A two-dimensional donor in a disc with a magnetic field: hypervirial bounds

In effective atomic units, H = ½(−i∇ + A)² − 2/r acts in the 2D continuum region r < 0.5, with ψ = 0 at r = 0.5. The vector potential A_φ = 8r describes a uniform field B = 16. States go as e^(imφ). Use moments of the density to locate E, the lowest level with m = 1, and its force on the wall at r = R = 0.5, meaning −∂E/∂R at fixed potential. Levels are counted within that sector.

Bounds, including intermediate ones, are rounded outwards (lower ones down, upper ones up), and the e at which the search starts is rounded down. Gaps come from the printed numbers.

Here ½(m/r + A_φ)² = 0.5/r² + 8 + 32r². With r = ½x and e = ½E, u = √r × (radial function) obeys −u″ + Qu = eu, where Q = (3/4)/x² − 2/x + 4 + 4x². Let ∫u² dx = 1 and w = u′(1)². For g(0) = 0, the commutator with g∂ + ∂g gives ⟨Dg⟩ = g(1)w, where Dg = ½g‴ + 2(e − Q)g′ − Q′g. So
  g = x: w = 2e + 2⟨1/x⟩ − 8 − 16⟨x²⟩
  g = x²: w = 4e⟨x⟩ − (3/2)⟨1/x⟩ + 6 − 16⟨x⟩ − 24⟨x³⟩
  g = x³: w = 6e⟨x²⟩ + 10⟨x⟩ − 24⟨x²⟩ − 32⟨x⁴⟩
  g = x⁴: w = 8e⟨x³⟩ + (15/2)⟨x⟩ + 14⟨x²⟩ − 32⟨x³⟩ − 40⟨x⁵⟩
  g = x⁵: w = 10e⟨x⁴⟩ + 24⟨x²⟩ + 18⟨x³⟩ − 40⟨x⁴⟩ − 48⟨x⁶⟩
  g = x⁶: w = 12e⟨x⁵⟩ + (105/2)⟨x³⟩ + 22⟨x⁴⟩ − 48⟨x⁵⟩ − 56⟨x⁷⟩
  g = x⁷: w = 14e⟨x⁶⟩ + 96⟨x⁴⟩ + 26⟨x⁵⟩ − 56⟨x⁶⟩ − 64⟨x⁸⟩
If Dg > 0 inside and g(1) ≤ 0, the two sides have opposite signs, so no level has that e. Dg is linear in e, so checking two energies excludes all between. The windows below are placed knowing the levels, from local-energy bounds.

The terms 8 + 32r² are at least 8. Removing the wall at r = 0.5 lowers every level, to the Coulomb level n = 1 + 1/2 = 3/2, so E ≥ −2²/(2·1.5²) + 8 ≥ 7.111. The search therefore starts at e = 3.

g = 2x − 5x² + 3x³ has g(1) = 0 and
  x·Dg = e(4x − 20x² + 18x³) + 23/2 − 46x + 110x² − 104x³ + 120x⁴ − 96x⁵.
At e = 3 that is 23/2 − 34x + 50x² − 50x³ + 120x⁴ − 96x⁵, whose coefficients of x^j(1 − x)^(5 − j) are 23/2, 47/2, 29, 11, 183/2, 3/2.
At e = 9 that is 23/2 − 10x − 70x² + 58x³ + 120x⁴ − 96x⁵, which stays above 0.61 on 0 < x < 1, coming closest near x = 0.54.
This excludes 3 ≤ e ≤ 9.

g = x + x² − 21x³ + 40x⁴ − 28x⁵ + 7x⁶ has g(1) = 0 and
  x·Dg = e(2x + 4x² − 126x³ + 320x⁴ − 280x⁵ + 84x⁶) + 1/2 − 2x + 74x² + 376x³ − (2881/2)x⁴ + 1946x⁵ − 1936x⁶ + 1344x⁷ − 392x⁸.
At e = 9 that is 1/2 + 16x + 110x² − 758x³ + (2879/2)x⁴ − 574x⁵ − 1180x⁶ + 1344x⁷ − 392x⁸, which stays above 0.49 on 0 < x < 1, coming closest near x = 0.
At e = 12 that is 1/2 + 22x + 122x² − 1136x³ + (4799/2)x⁴ − 1414x⁵ − 928x⁶ + 1344x⁷ − 392x⁸, which stays above 0.24 on 0 < x < 1, coming closest near x = 0.51.
This excludes 9 ≤ e ≤ 12.

g = x − x² − 110x³ + 513x⁴ − 872x⁵ + 643x⁶ − 174x⁷ has g(1) = 0 and
  x·Dg = e(2x − 4x² − 660x³ + 4104x⁴ − 8720x⁵ + 7716x⁶ − 2436x⁷) + 7/2 − 14x + (5527/2)x² − 11122x³ + (3339/2)x⁴ + 35842x⁵ − 55908x⁶ + 51600x⁷ − 36008x⁸ + 11136x⁹.
At e = 24 that is 7/2 + 34x + (5335/2)x² − 26962x³ + (200331/2)x⁴ − 173438x⁵ + 129276x⁶ − 6864x⁷ − 36008x⁸ + 11136x⁹, which stays above 1.1 on 0 < x < 1, coming closest near x = 0.65.
At e = 31 that is 7/2 + 48x + (5279/2)x² − 31582x³ + (257787/2)x⁴ − 234478x⁵ + 183288x⁶ − 23916x⁷ − 36008x⁸ + 11136x⁹, which stays above 0.66 on 0 < x < 1, coming closest near x = 0.74.
This excludes 24 ≤ e ≤ 31.

Local-energy bounds show that the lowest level is the only one between e = 12 and 24, with the next Δ ≈ 33.5 higher. For each degree of g, linear programs extend chains of excluded windows inwards from those two values until the steps become small, each aimed part of the way to the known level and checked exactly. On what is left, any g with g(1) = 1 puts w between the extremes of Dg.
degree | new windows | e ≥ | e ≤ | gap/Δ | w ≥ | w ≤ | seconds
4 | 0 | 12 | 24 | 0.36 | 15 | 41 | 0.07
6 | 3 | 12 | 24 | 0.36 | 17 | 40 | 0.1
8 | 16 | 15.56 | 16.00 | 0.013 | 22.56 | 23.43 | 0.4
10 | 14 | 15.699 | 15.749 | 0.0015 | 22.833 | 22.922 | 0.4
12 | 14 | 15.726 | 15.737 | 3.3e-4 | 22.882 | 22.900 | 0.6
14 | 8 | 15.7303 | 15.7361 | 1.7e-4 | 22.8885 | 22.8983 | 0.5
16 | 9 | 15.7332 | 15.7357 | 7.5e-5 | 22.8934 | 22.8976 | 0.7
The best of these give 31.4664 ≤ E ≤ 31.4714, and the force w/(2R³) = w/0.25 lies between 91.573 and 91.591.

The eigenfunction has e ≈ 15.74, ⟨1/x⟩ ≈ 2.181, ⟨x⟩ ≈ 0.5287 and ⟨x²⟩ ≈ 0.3085 (uncertified), so the first relation reads w ≈ 31.48 + 4.36 − 8.00 − 4.94 ≈ 22.9.